He₂³⁺ along a magnetic field of 2.4e10 T

Nuclei of charges 2 and 2 are fixed on the z axis at −0.035 and 0.035, at distances r₁ and r₂ from the electron. In atomic units the nonrelativistic electron has H = ½(p + A)² − 50000 − 2/r₁ − 2/r₂, with A = 50000(−y, x, 0), so B = 100000, and the lowest Landau level is at 0. In the 3D continuum, enclose E, the lowest level with L_z = −1.

Bounds, including those on constants and percentages, are rounded outwards (lower ones down, upper ones up), as are the least and greatest depths. Gaps and percentages come from the printed numbers.

A share 0.0063 of p²/2 holds the united charge's level n = 2 at −2/0.0063, and lowers the Landau level by 100000(1 − √0.9937) ≈ 315, so E ≥ −633.

The Landau level n costs 100000n. Let Vₙ(z) be the attraction's element between levels 0 and n. A unit charge at the origin has V₀ = √50000·[(1 − 2ζ²)g + 2ζ]/2, with ζ = √50000·|z| and g = √π exp(ζ²) erfc ζ. That peaks at ½√(50000π) ≤ 199, where (Vₙ/V₀)² = 1/8, 3/64 and 25/1024 for n = 1, 2, 3, and falls as 1/|z| − 0.00002/|z|³. On n ≥ 1, a computed matrix norm gives 1/r ≤ 0.73n√B, so the attraction uses at most 4·0.73/√100000 ≤ 0.0093 of those levels' cost. Completing the square on them puts E between the lowest levels of the 1D wells V₀ (of all the nuclei) and
  W = V₀ + Y/0.9907,  Y = Σ Vₙχₙ over all n ≥ 1.
Freezing z gives χₙ = Vₙ/(100000n), and Schur's test allows the smoothed χₙ = (100000n + ½p_z²)⁻¹Vₙ. The table's Y is summed from unrounded Vₙ.
z | axial attraction | V₀ | V₁ | V₂ | frozen Y | smoothed Y
0 | 114 | 112 | 1.23 | 0.034 | 1.5e-5 | 1.6e-5
0.035 | ∞ | 425 | 140 | 86 | 0.26 | 0.19
0.0365 | 1360 | 396 | 115 | 63 | 0.16 | 0.14
0.038 | 694 | 349 | 80.3 | 37 | 0.073 | 0.073
0.041 | 360 | 266 | 37.4 | 12 | 0.015 | 0.018
0.047 | 191 | 173 | 10.2 | 1.6 | 0.0011 | 0.0014
0.065 | 86.7 | 85.2 | 0.981 | 0.035 | 9.6e-6 | 1.0e-5
0.155 | 27.2 | 27.2 | 0.0204 | 4.5e-5 | 4.2e-9 | 4.2e-9

A well of given area binds most as a delta function. With V₀ ≤ min(199, 1/distance) per unit charge, V₀'s part above 120 has area at most 8 ln(796/120), and the frozen term adds 0.0052, making 15.15 at most. So E ≥ −120 − 15.15²/2 ≥ −235.

The nodes of u″ = −q²u, q² = 2(depth + ε), count the levels below ε. Take ε = −146 with the frozen W's greatest depth in each step, and ε = −90 with V₀'s least. Start from u′(0) = 0, by symmetry, and carry q and u′/u unrounded.
z | greatest | q | final u′/u | least | q | final u′/u
0 to 0.016 | 140 | 3.46i | 0.192 | 112 | 6.63 | −0.707
0.016 to 0.024 | 194 | 9.80 | −0.577 | 138 | 9.80 | −1.48
0.024 to 0.029 | 272 | 15.9 | −1.84 | 192 | 14.3 | −2.53
0.029 to 0.032 | 352 | 20.3 | −3.10 | 270 | 19.0 | −3.63
0.032 to 0.037 | 426 | 23.7 | −6.01 | 350 | 22.8 | −6.36
0.037 to 0.04 | 382 | 21.7 | −7.56 | 290 | 20.0 | −7.71
0.04 to 0.045 | 291 | 17.0 | −9.37 | 195 | 14.5 | −9.11
0.045 to 0.053 | 197 | 10.1 | −11.0 | 127 | 8.60 | −10.5
0.053 to 0.07 | 128 | 6.00i | −12.8 | 75.1 | 5.46i | −12.1
0.07 to 0.09 | 75.4 | 11.9i | −13.4 | 52 | 8.72i | −14.0
Beyond 0.09 the depths 52.3 and 0 add a node if u′/u < −13.7 and −13.4. With 0 and 1 nodes in z > 0, −146 ≤ E ≤ −90.

With fine steps, and χ₁ to χ_N smoothed and used in the trial f(z)(|0⟩ + Σχₙ|n⟩):
N | lower | upper | gap/binding | seconds
0 | −117.327 | −117.302 | 0.021% | 0.6
1 | −117.325 | −117.313 | 0.010% | 0.6
3 | −117.3245 | −117.3159 | 0.0073% | 0.7
10 | −117.3244 | −117.3162 | 0.0070% | 0.6
40 | −117.3244 | −117.3162 | 0.0070% | 0.6
Relative gaps use the electron's binding energy at the best upper bound, 117.3162, or about 3190 eV. The adiabatic approximation, which keeps V₀ alone, has its level between −117.3105 and −117.3027. So the fine steps account for a gap of at most 0.0067%, and that approximation misses between 0.0048% and 0.019% of the binding. The binding energy is overstated 5.4 times by the shared kinetic energy and 2.0 times by the delta-well inequality.

The adiabatic state has ⟨V₀⟩ ≈ 152 and √⟨z²⟩ ≈ 0.0636 (uncertified), and rms distance from the axis √(4/100000) ≈ 0.00632.

At spacing R the nuclei repel with 4/R:
R | E from | to | total from | to
0.0175 | −148.174 | −148.163 | 80.397 | 80.409
0.035 | −137.509 | −137.498 | −23.224 | −23.212
0.0525 | −126.807 | −126.798 | −50.617 | −50.607
0.07 | −117.325 | −117.316 | −60.183 | −60.173
0.105 | −102.319 | −102.311 | −64.224 | −64.215
0.14 | −91.480 | −91.473 | −62.909 | −62.901
0.28 | −69.684 | −69.678 | −55.399 | −55.392
So the total has a local minimum between R = 0.07 and 0.14. A lone He⁺ with L_z = −1 has its lowest level between −55.260 and −55.254, so at R = 0.105 the ion lies at least 8.95 below that and a distant bare nucleus.